Onsager's lower bound for No³⁺

The nobelium ion No³⁺ has 99 electrons and a fixed nucleus, with H = Σᵢ(−½∇ᵢ² − 102/rᵢ) + W (continuum, nonrelativistic, atomic units), where W sums 1/rᵢⱼ over 4851 pairs. Bound its lowest energy E by replacing W with a one-electron potential.

Bounds are rounded outwards (lower ones down, upper ones up). Gaps and percentages come from the printed numbers.

The Hartree–Fock determinant [Rn] 5f¹³ ²F° gives E ≤ −32787. Its repulsion, 12163, is a spherical Hartree energy of 12674 less X = 511 for exchange and self-interaction. Dropping W leaves hydrogenic shells with 2, 8, 18, 32 and 39 electrons, so E ≥ −102²(2/2 + 8/8 + 18/18 + 32/32 + 39/50) ≥ −49732.

Smear each electron into a unit cloud ∝ exp(−|x − xᵢ|²/s²). By Newton's theorem two clouds repel by at most 1/rᵢⱼ, and the 99 clouds minus any screening charge σ have positive Coulomb energy, a square that we drop. If σ is a sum of Gaussians with charges q and radii a,

W ≥ Σᵢu(rᵢ) − D,  u(r) = Σq erf(r/√(a² + s²))/r − 1/(√(2π)s),  D = ΣΣqq′/√(π(a² + a′²)).

The electrons are now independent, so E is at least the sum of the 99 lowest levels of −½∇² − 102/r + u, less D. One Gaussian, with q = 73.8, a = 0.2 and s = 0.053, makes u = 73.8 erf(r/√0.042809)/r − 1/(0.053√(2π)) and D = 73.8²/(0.2√(2π)) ≤ 10864.08. Sturm counts bound the levels from below, per electron: 1s² −4807.96, 2s² −917.76, 2p⁶ −914.35, 3s² −238.31, 3p⁶ −232.07, 3d¹⁰ −218.82, 4s² −73.29, 4p⁶ −68.07, 4d¹⁰ −56.85, 5s² −39.70, 4f¹⁴ −38.10, 5p⁶ −37.58, 5d¹⁰ −33.39, 5f¹⁴ −27.05, 6s² −26.89, 6p⁵ −25.85, so E ≥ −23852.19 − 10864.08 ≥ −34717.

Mean radii run from 0.015 to 1.6, so let each electron take, at each r, the allowed s that makes u largest. Each row refits the parameters (the first four rows start from the later ones), and its gap is measured from −32787.

Gaussians in σ | total charge | allowed widths | E ≥ | gap | gap/X | seconds
1 | 73.8 | 0.053 | −34717 | 1930 | 3.78 | 1
5 | 99.1 | 0.042 | −33918 | 1131 | 2.21 | 1
6 | 99.04 | 0.024, 0.09 | −33506 | 719 | 1.41 | 2
6 | 99.1 | 0.019, 0.051, 0.16 | −33396 | 609 | 1.19 | 2
1 | 72.8 | all | −34371 | 1584 | 3.10 | 0.9
2 | 88.7 | all | −33455 | 668 | 1.31 | 1
3 | 96 | all | −33309 | 522 | 1.02 | 3
4 | 97.2 | all | −33289 | 502 | 0.982 | 3
5 | 98 | all | −33287 | 500 | 0.978 | 5
6 | 99 | all | −33285 | 498 | 0.975 | 4

Of the first row's gap, more Gaussians alone remove 41%, free widths alone 18%, and both 74%.

With the single width 0.042, (q, a) = (4.6, 0.047), (13.6, 0.085), (33.5, 0.21), (32.2, 0.57), (15.2, 1.3) gives D ≤ 11998.77 and, per electron, the lower bounds 1s² −4718.01, 2s² −857.60, 2p⁶ −846.30, 3s² −226.30, 3p⁶ −216.40, 3d¹⁰ −193.96, 4s² −66.08, 4p⁶ −60.79, 4d¹⁰ −49.75, 4f¹⁴ −33.21, 5s² −21.97, 5p⁶ −19.73, 5d¹⁰ −15.46, 6s² −11.50, 6p⁶ −10.89, 5f¹³ −10.35, so E ≥ −21918.77 − 11998.77 ≥ −33918.

The last row's (q, a) = (1.4, 0.013), (4.9, 0.036), (13.9, 0.088), (32.4, 0.22), (32.6, 0.57), (13.8, 1.2) gives D ≤ 12651.21 (the unrounded sum of self-energies near 60.1, 266, 876, 1904, 744, 63.3 and cross terms near 202, 247, 232, 90.3, 18.2, 808, 804, 316, 63.6, 2145, 887, 180, 1951, 414, 382). At a few radii, with one term for each Gaussian and the smeared electron's self-energy last, adding the terms as rounded:

r | best s | u(r) | screened charge 102 − ru
0.01 | 0.010 | 86 + 145 + 176 + 166 + 65 + 13 − 40 = 611 | 95.9
0.03 | 0.016 | 45 + 117 + 169 + 165 + 64 + 13 − 25 = 548 | 85.6
0.1 | 0.034 | 14.0 + 48.8 + 120.4 + 153.8 + 63.8 + 12.9 − 11.7 = 402.0 | 61.8
0.3 | 0.082 | 4.7 + 16.3 + 46.3 + 100.4 + 58.5 + 12.7 − 4.9 = 234.0 | 31.8
1 | 0.29 | 1.40 + 4.90 + 13.90 + 32.40 + 31.72 + 10.32 − 1.38 = 93.26 | 8.7
3 | 1.2 | 0.47 + 1.63 + 4.63 + 10.79 + 10.85 + 4.54 − 0.33 = 32.58 | 4.3

Its lowest levels, beside those of the bare nucleus:

subshell | electrons | −102²/2n² | level ≥ | running sum
1s | 2 | −5202 | −4607.32 | −9214.64
2s | 2 | −1301 | −821.80 | −10858.24
2p | 6 | −1301 | −799.97 | −15658.06
3s | 2 | −578 | −216.57 | −16091.20
3p | 6 | −578 | −205.18 | −17322.28
3d | 10 | −578 | −183.29 | −19155.18
4s | 2 | −325 | −58.88 | −19272.94
4p | 6 | −325 | −53.32 | −19592.86
4d | 10 | −325 | −42.73 | −20020.16
4f | 14 | −325 | −27.85 | −20410.06
5s | 2 | −208 | −14.05 | −20438.16
5p | 6 | −208 | −11.71 | −20508.42
5d | 10 | −208 | −7.49 | −20583.32
6s | 2 | −145 | −2.97 | −20589.26
5f | 14 | −208 | −2.34 | −20622.02
6p | 5 | −145 | −2.28 | −20633.42

So E ≥ −20633.42 − 12651.21 ≥ −33285, and the gap of 498 is 1.5% of the upper bound's size and 4.1% of the repulsion. Compared with the determinant, the lowest filling has 1 more in 5f, with 1 fewer in 6p. Deleting each Gaussian in turn, without refitting, costs 59, 354, 1390, 3033, 1017 and 73.

Evaluating each step in the determinant splits the gap (uncertified):

source | first row | last row
smearing | 728 | 215
square: clouds about their spherical mean | 432 | 277
square: that mean minus σ | 646 | 2
the rest: orbital relaxation, mesh and rounding | 124 | 4

The hole energy, u minus the potential of σ, stands in for exchange. Per electron:

orbital | ⟨r⟩ | s there | exchange | hole energy | ratio
1s | 0.015 | 0.012 | −36.0 | −55.2 | 1.5
2s | 0.062 | 0.025 | −15.2 | −26.4 | 1.7
2p | 0.052 | 0.022 | −15.2 | −29.2 | 1.9
3s | 0.15 | 0.047 | −7.99 | −14.4 | 1.8
3p | 0.14 | 0.044 | −7.86 | −15.2 | 1.9
3d | 0.12 | 0.039 | −7.73 | −16.1 | 2.1
4s | 0.32 | 0.087 | −4.37 | −7.98 | 1.8
4p | 0.32 | 0.087 | −4.22 | −8.12 | 1.9
4d | 0.31 | 0.085 | −3.96 | −8.21 | 2.1
4f | 0.29 | 0.079 | −3.58 | −8.22 | 2.3
5s | 0.64 | 0.18 | −2.16 | −4.06 | 1.9
5p | 0.66 | 0.18 | −2.01 | −3.97 | 2.0
5d | 0.72 | 0.20 | −1.71 | −3.65 | 2.1
5f | 0.93 | 0.26 | −1.15 | −2.83 | 2.5
6s | 1.5 | 0.48 | −0.711 | −1.55 | 2.2
6p | 1.6 | 0.52 | −0.563 | −1.36 | 2.4

Summed over the determinant's electrons, hole energies overshoot exchange by 38, 106, 141, 138, 57 and 6.5 in shells n = 1, 2, 3, 4, 5 and 6. The gap is 241 times the 5f orbital's binding energy, 2.07, far too coarse for ionization energies.